Branching on symmetry in a 2-RDM bound: the out-of-plane π and unpaired electrons of the radical cation of propiolic acid

C₃H₂O₂⁺, the radical cation of propiolic acid (SMILES C#CC(=O)O, with its heavy atoms numbered from the left). It lies in the xy plane. Bond lengths in Å: C1–C2, C3–O4 1.21. We keep 7 electrons in 6 localized ROHF/6-31G orbitals of the doublet, and freeze the other 28. Filled in the mean field: 1 = pz(O5), 2 = πz(C3–O4), 3 = πz(C1–C2). Half filled: 4 = p(C1) + p(C2) + p(O4). Empty: 5 = πz*(C3–O4), 6 = πz*(C1–C2).

H = Σ h_pq E_pq + ½ Σ (pq|rs)(E_pq E_rs − δ_qr E_ps), where E_pq = a_p†a_q + b_p†b_q, and a and b annihilate up and down electrons. Our bounds are for this finite model, defined by these rounded integrals, with h_pq = h_qp, (pq|rs) = (qp|rs) = (rs|pq) and all others zero. Repulsion integrals under 8 were replaced by their mean field. All energies are in millihartree.
h11 = −2668, h22 = −2802, h33 = −2387, h44 = −2594, h55 = −2413, h66 = −2011, h12 = −83, h13 = −54, h15 = −54, h16 = −6, h23 = −84, h25 = 7, h26 = −33, h35 = −56, h36 = 183, h56 = 73
(11|11) = 699, (11|22) = 268, (11|33) = 193, (11|44) = 208, (11|55) = 410, (11|66) = 189, (22|22) = 636, (22|33) = 220, (22|44) = 379, (22|55) = 479, (22|66) = 217, (33|33) = 480, (33|44) = 358, (33|55) = 251, (33|66) = 488, (44|44) = 411, (44|55) = 316, (44|66) = 366, (55|55) = 542, (55|66) = 245, (66|66) = 518
(12|12) = 10, (15|15) = 80, (24|24) = 12, (25|25) = 127, (34|34) = 13, (35|35) = 14, (36|36) = 143, (46|46) = 11
(11|13) = 8, (11|15) = −129, (11|16) = 22, (11|23) = 16, (11|25) = 65, (11|26) = 8, (11|35) = 26, (11|36) = −36, (22|12) = −15, (22|13) = 12, (22|15) = 67, (22|23) = 13, (22|25) = −120, (22|26) = 42, (22|35) = 31, (22|36) = −42, (22|56) = −11, (33|12) = 11, (33|13) = −10, (33|15) = 23, (33|16) = −8, (33|23) = −13, (33|25) = 24, (33|26) = −20, (33|35) = −36, (33|36) = −15, (33|56) = 18, (44|15) = 34, (44|25) = −51, (44|35) = −11, (44|36) = −13, (55|12) = 18, (55|13) = 17, (55|15) = 46, (55|16) = 9, (55|23) = 25, (55|25) = 35, (55|26) = 24, (55|35) = 43, (55|36) = −57, (66|12) = 10, (66|13) = −11, (66|15) = 22, (66|16) = −10, (66|23) = −15, (66|25) = 21, (66|26) = −23, (66|35) = −37, (66|56) = 17
(12|15) = 15, (12|25) = 30, (15|36) = −8, (23|25) = 11, (23|36) = −14, (25|26) = −15, (25|35) = 9, (25|36) = −9, (25|56) = 13, (26|36) = −12, (36|56) = −18

We want a narrow window on the energy E of the lowest doublet. Does symmetry help more than further positivity conditions? The variational 2-RDM (two-electron reduced density matrix) lower bound, or bootstrap, is a semidefinite program. Its unknowns are the one- and two-body moments (expectation values), and it minimizes ⟨H⟩ under conditions that the true state meets. The moments that it finds, the minimizer, need not be those of any state. They can be taken real, and averaged over spin rotations and the changes of orbitals' signs that leave H unchanged. For an open shell, averaging over rotations makes the program smaller but the bound weaker. We start with the sum rules ⟨N⟩ = 7, ⟨E_pq N⟩ = 7⟨E_pq⟩ and ⟨S²⟩ = ¾, and with ⟨O†O⟩ ≥ 0 for every O that removes two electrons (the P condition), adds two (Q) or moves one (G). Our plan from the start is to branch on a symmetry. In the first step we compare that with some cheap conditions, and then we set a target for the gap. At each later step we try further conditions, going on to larger ones, up to a limit, if none gains much. We shortlist them by their results, and from that list keep the cheapest that meets the target, or else the cheapest that gains at least three quarters as much as the best.

For orbital 1, say, n1 = E11, m1 = 2 − n1, q1 = n1 − 1, S1 is its spin, and z1, s1 and d1 project on zero, single and double occupation. A configuration lists the number of electrons in each orbital. The upper bound comes from a trial state, here the lowest doublet eigenvector, at −11973.360. Its main configurations, with their weights rounded down, are 222100 94.1%, 220102 3.2%, 202120 1.5%, 022120 0.32%, 212110 0.25%, 202111 0.11%. Numbers are computed in floating point unless they are called proved. Proved bounds are rounded outwards. Unproved energies and gains can be off by 1 in their last digit, as we round them so that they add up. Working uses the printed numbers, an expectation value given without working uses the unrounded moments, and a 0 may be a small number rounded.

Step 1. P, Q and G give −11979.488, which leaves a gap of 6.128. We show a few of the moments, rounded, in units of 10⁻⁴. We mostly pick ones that differ a lot from the trial state's, or that a test below depends on.
moment | meaning | trial state | minimizer
m3 | holes in πz(C1–C2) | 690 | 1461
q4 | excess electrons in orbital 4 | 0 | 1405
s4 | orbital 4 singly occupied | 10000 | 8592
m3q4 | holes in πz(C1–C2) times excess electrons in orbital 4 | 0 | 926
S4·S6 | spin correlation of orbital 4 and πz*(C1–C2) | 0 | 135
E32 | an electron from πz(C3–O4) to πz(C1–C2) | 80 | 572
E52 | an electron from πz(C3–O4) to πz*(C3–O4) | 630 | 692
Against the trial state, the minimizer changes the terms of H that move no electrons by +20.37. Among the others, it saves most on moving an electron from πz(C3–O4) to πz*(C3–O4) (−7.39), then an electron from πz(C3–O4) to πz(C1–C2) (−5.49), then a pair from πz(C3–O4) to πz*(C3–O4) (−3.36).

To find the numbered tests, we scan thousands of simple inequalities at the minimizer, and pick a few that it breaks, favouring short ones with a large estimated gain.

(1) An odd number of electrons in πz(C1–C2), orbital 4 and πz*(C1–C2) leaves a net spin. With Y = m3 − q4 − n6 and T = S3 − S4 + S6, Y + 2Tz is odd, so its square is at least 1, and averaging over rotations gives 3Y² + 4T² ≥ 3.
⟨Y²⟩ = ⟨1 + m3 + n6 + 2 z3 − s4 + 2 d6 − 2 m3q4 − 2 m3n6 + 2 q4n6⟩ = 10000 + 1461 + 710 + 2(319) − 8592 + 2(337) − 2(926) − 2(1367) + 2(93) = 491
⟨T²⟩ = ⟨¾ s3 + ¾ s4 + ¾ s6 − 2 S3·S4 + 2 S3·S6 − 2 S4·S6⟩ = ¾(824) + ¾(8592) + ¾(37) − 2(133) + 2(3) − 2(135) ≈ 6560
⟨3Y² + 4T² − 3⟩ = 3(491) + 4(6560) − 30000 = −2287, which is impossible. The trial state gives 218.

Erdahl's T1 condition is ⟨O†O + OO†⟩ ≥ 0 for any sum O of products of three annihilators. The three-body terms cancel. T2 is like T1, but for products of a creator followed by two annihilators. T2′ extends T2 by letting each of its two squares add its own single annihilators, on any of the same orbitals, to O. Braces limit O to some orbitals. Three sets in braces give the orbitals for each of O's three factors. Doublet or quartet limits O to that spin.
A condition's cost is its number of Lagrange multipliers: one for an equation or inequality, and r(r + 1)/2 for each spin block with r rows, which makes 2034 for P, Q and G. Its least eigenvalue is that of its matrix at the current minimizer, in the moments' units, with a row for each distinct product of operators. Its gain is the rise in the bound when we add it and solve again.
To search for good orbitals for a type of condition, we estimate the gains of many choices, solve with up to three of the most promising, and list the best. Other candidates may just take the orbitals of a numbered test. In all we solve with 10 conditions, and list 6.
condition | cost | least eigenvalue | gain
(1) alone | 1 | – | 0.508
(1) for every choice of orbitals | 60 | – | 0.603
T2′ on {4,6} | 81 | −167 | 0.109
quartet T1 | 210 | −56 | 1.102
T1 on {1,2,3,5} | 220 | −53 | 1.313
doublet T1 on {3,6}{3,5,6}{1,2,3,4} | 435 | −187 | 1.166

Now consider symmetry. Every term of H changes the number of electrons in {4} by an even amount, so an eigenstate can be taken to have a definite parity there, which is that of the number of singly occupied orbitals.
{4} is odd in the trial state, which requires −1 + s4 = 0. The minimizer has ⟨−1 + s4⟩ = −10000 + 8592 = −1408, which shows that it mixes in the other parity.

We can ask that a few orbitals have a positive reduced density matrix, with only the electron numbers and spins that the other orbitals can complete. Its higher moments are new unknowns, shared with any other condition on those orbitals.
We can add the density matrix of such a set with both parities, or branch: solve once with only its even states and once with only its odd ones, and take the lower of the two bounds.
orbitals | both parities | even | odd | gain
{4} | −11979.488 | −11960.478 | −11974.742 | 4.746
As planned, we branch on {4}, which gains more than the best of the conditions above, though we put a low cap on their cost. Adding all of T1 instead would gain 3.853 at a cost of 2695. The even branch is already above the trial state, so only the odd one needs more work, and its gap is 1.382. We set a target of 0.2. From now on, a density matrix keeps only the states that can occur in that branch.

Step 2.
moment | meaning | trial state | minimizer
d5 | πz*(C3–O4) doubly occupied | 197 | 208
S1·S4 | spin correlation of pz(O5) and orbital 4 | 0 | −61
S3·S4 | spin correlation of πz(C1–C2) and orbital 4 | 0 | 176
S4·S5 | spin correlation of orbital 4 and πz*(C3–O4) | −1 | −288
E51² | a pair from pz(O5) to πz*(C3–O4) | −1141 | −1206

The negative eigenvalues of the whole T1 matrix, over spin orbitals, add up to −1288 in those units, with most weight on products of the orbitals 245 (36%), 346 (32%), 145 (11%) and 356 (3%). Those of T2 add up to −4655, led by 5†45 (15%), 3†34 (10%), 4†25 (10%) and 4†36 (9%).

(2) The spin of πz*(C3–O4) can't pair fully with πz(C3–O4) and orbital 4 at once. They have spin j ≤ 1, and its product with a spin ½ is at least −(j + 1)/2. So S5·(S2 + S4) ≥ −s5.
⟨s5 + S2·S5 + S4·S5⟩ = 67 + (−22) + (−288) = −243, which is impossible. The trial state gives 29.3.

(3) Let T = S1 + S4 + S5, the spin of pz(O5), orbital 4 and πz*(C3–O4), and X = s4 − s1 − s5. If just 4 is singly occupied, X = 1 and a spin is left over, so T² ≥ ¾. Otherwise X ≤ 0. So T² ≥ ¾X.
⟨T² − ¾X⟩ = ⟨(3/2) s1 + (3/2) s5 + 2 S1·S4 + 2 S1·S5 + 2 S4·S5⟩ = (3/2)(10) + (3/2)(67) + 2(−61) + 2(−1) + 2(−288) = −584.5, which is impossible. The trial state gives 79.

A triangle inequality says that the probabilities of an occupation pattern on three spin orbitals and of its opposite have a nonnegative sum. A density matrix has a row for each allowed state. Higher moments are chosen to make the least eigenvalue as large as possible, even where kept conditions share them.
We solve with 18 conditions, and list 11.
condition | cost | least eigenvalue | gain
(3) alone | 1 | – | 0.475
(2) alone | 1 | – | 0.362
doublet T2 on {4}†{3}{6} | 3 | −180 | 0.353
T1 on {3,4,6} | 37 | −181 | 0.354
(2) for every choice of orbitals | 60 | – | 0.523
(3) for every choice of orbitals | 60 | – | 0.507
T2 on {4}†{2,6}{2,3,5} | 81 | −197 | 0.527
density matrix of {1,3,4,5} | 190 | −11 | 0.545
T1 on {1,2,3,5} | 220 | −7.8 | 0.282
T1 on {2,6}{4,5}{2,3,4} | 246 | −197 | 0.530
all triangle inequalities | 440 | −159 | 0.518
We keep (3) alone, and the gap falls to 0.907.

Step 3.
moment | meaning | trial state | minimizer
d5 | πz*(C3–O4) doubly occupied | 197 | 207
S1·S4 | spin correlation of pz(O5) and orbital 4 | 0 | −36
S3·S4 | spin correlation of πz(C1–C2) and orbital 4 | 0 | 128
S4·S6 | spin correlation of orbital 4 and πz*(C1–C2) | 0 | −170
E65 | an electron from πz*(C3–O4) to πz*(C1–C2) | −136 | −158

The negative eigenvalues of T1 add up to −846, led by 346 (48%), 245 (21%), 236 (4%) and 356 (4%). Those of T2 add up to −3761, led by 6†46 (12%), 3†34 (11%), 4†36 (11%) and 2†24 (6%).

(4) Let T = S1 + S5, the spin of pz(O5) and πz*(C3–O4), and R = S − T. They must couple to spin ½, so T·S = ½(S² + T² − R²) is 0 if T² = 0, and otherwise has these ranges: T² = ¾, −¼ to ¾; T² = 2, −½ to 1. So T² + 3 T·S ≥ 0.
⟨T²⟩ = ⟨¾ s1 + ¾ s5 + 2 S1·S5⟩ = ¾(8) + ¾(54) + 2(−2) = 42.5
⟨T·R⟩ = ⟨S1·S2 + S1·S3 + S1·S4 + S1·S6 + S2·S5 + S3·S5 + S4·S5 + S5·S6⟩ = −3 + (−1) + (−36) + 1 + (−22) + (−2) + (−8) + (−16) = −87
With T·S = T² + T·R, ⟨T² + 3 T·S⟩ = ⟨4 T² + 3 T·R⟩ = 4(42.5) + 3(−87) = −91, which is impossible. The trial state gives 36. Mixing in 91/127 ≈ 72% of the trial state would repair it, so alone it can close at most that much of the gap.

(5) The spin of orbital 4 can couple to πz*(C1–C2) only while that holds one electron, and S4·S6 is −¾ in a singlet and ¼ in a triplet. So S4·S6 ≥ −¾ s6.
⟨¾ s6 + S4·S6⟩ = ¾(38) + (−170) = −141.5, which is impossible. The trial state gives 18.2.

We solve with 16 conditions, and list 10.
condition | cost | least eigenvalue | gain
(4) alone | 1 | – | 0.071
(5) alone | 1 | – | 0.030
density matrix of {4,6} | 4 | −47 | 0.030
(4) for every choice of orbitals | 15 | – | 0.116
density matrix of {1,3,4,5} | 190 | −9.7 | 0.070
T1 on {2,3,5,6} | 220 | −10 | 0.210
doublet T2 on {1,2,4,5,6}†{3}{3,5,6} | 325 | −150 | 0.188
T2 on {5,6}†{5,6}{1,2,3} | 378 | −15 | 0.190
T1 on {1,3}{3,6}{2,4,5,6} | 406 | −153 | 0.201
density matrix of {2,3,5,6} | 626 | −0.87 | 0.632
The last addition has cut the gain of the density matrix of {1,3,4,5} from 0.545 to 0.070. We keep the density matrix of {2,3,5,6}, and the gap falls to 0.275.

Step 4.
moment | meaning | trial state | minimizer
S2·S4 | spin correlation of πz(C3–O4) and orbital 4 | 1 | 60
S3·S4 | spin correlation of πz(C1–C2) and orbital 4 | 0 | 137
S4·S6 | spin correlation of orbital 4 and πz*(C1–C2) | 0 | −151
E52 | an electron from πz(C3–O4) to πz*(C3–O4) | 630 | 653
E52² | a pair from πz(C3–O4) to πz*(C3–O4) | −2495 | −2504
Against the trial state, the minimizer changes the terms of H that move no electrons by +0.629. Among the others, it saves most on moving an electron from πz(C3–O4) to πz*(C3–O4) (−0.156), then a pair from πz(C3–O4) to πz*(C3–O4) (−0.117), then an electron from pz(O5) to πz(C1–C2) (−0.106).

The negative eigenvalues of T1 add up to −585, led by 346 (64%), 245 (24%), 345 (3%) and 246 (2%). Those of T2 add up to −2339, led by 6†46 (19%), 3†34 (16%), 4†36 (16%) and 5†45 (12%).

(6) An odd number of electrons in orbital 4 leaves a net spin. With Y = q4 and T = 2 S3 − S4 − 2 S6, Y + 2Tz is odd, so 3Y² + 4T² ≥ 3.
⟨Y²⟩ = ⟨1 − s4⟩ = 10000 − 10000 = 0
⟨T²⟩ = ⟨3 s3 + ¾ s4 + 3 s6 − 4 S3·S4 − 8 S3·S6 + 4 S4·S6⟩ = 3(22) + ¾(10000) + 3(26) − 4(137) − 8(−3) + 4(−151) = 6516
⟨3Y² + 4T² − 3⟩ = 3(0) + 4(6516) − 30000 = −3936, which is impossible. The trial state gives 640.

We solve with 12 conditions, and list 7.
condition | cost | least eigenvalue | gain
(6) alone | 1 | – | 0.047
T1 on {3,4,6} | 37 | −150 | 0.049
T2 on {4,6}†{6}{3,4} | 46 | −150 | 0.050
T1 on {4}{2,6}{3,5} | 46 | −150 | 0.064
doublet T2 on {2,4}†{2,3}{4,6} | 136 | −150 | 0.100
density matrix of {2,3,4,6} | 190 | −8.8 | 0.131
all triangle inequalities | 440 | −88 | 0.051
We keep doublet T2 on {2,4}†{2,3}{4,6}, and the gap falls to 0.175.

That meets the target. Without branching, the same additions and the density matrix of {4} with both parities would leave 2.476. For comparison, the odd branch would leave 0.207 with all of T1 at a cost of 2695, or 0.005 with all of T2′ at a cost of 30201.

For the member of the multiplet with Sz = S, which S₊ annihilates, instead of the average over rotations, P, Q and G alone would cost 5772 and leave an energy gap of 3.817.

For the conditions that we kept, the Lagrange multipliers write H as a constant plus terms with nonnegative expectation values (a sum-of-squares certificate, too long to print). Rounding them and the trial state, checking in exact arithmetic and rounding the result outwards proves that the even branch is at least −11960.478, and that −11973.535 ≤ E ≤ −11973.359.
Evaluating the certificate in the trial state shows where the remaining gap is, rounded so as to add up: 0.005 in P, 0.017 in Q, 0.053 in G, 0.043 in the density matrix of {2,3,5,6} and 0.057 in doublet T2 on {2,4}†{2,3}{4,6}. The other conditions have under 0.001 each.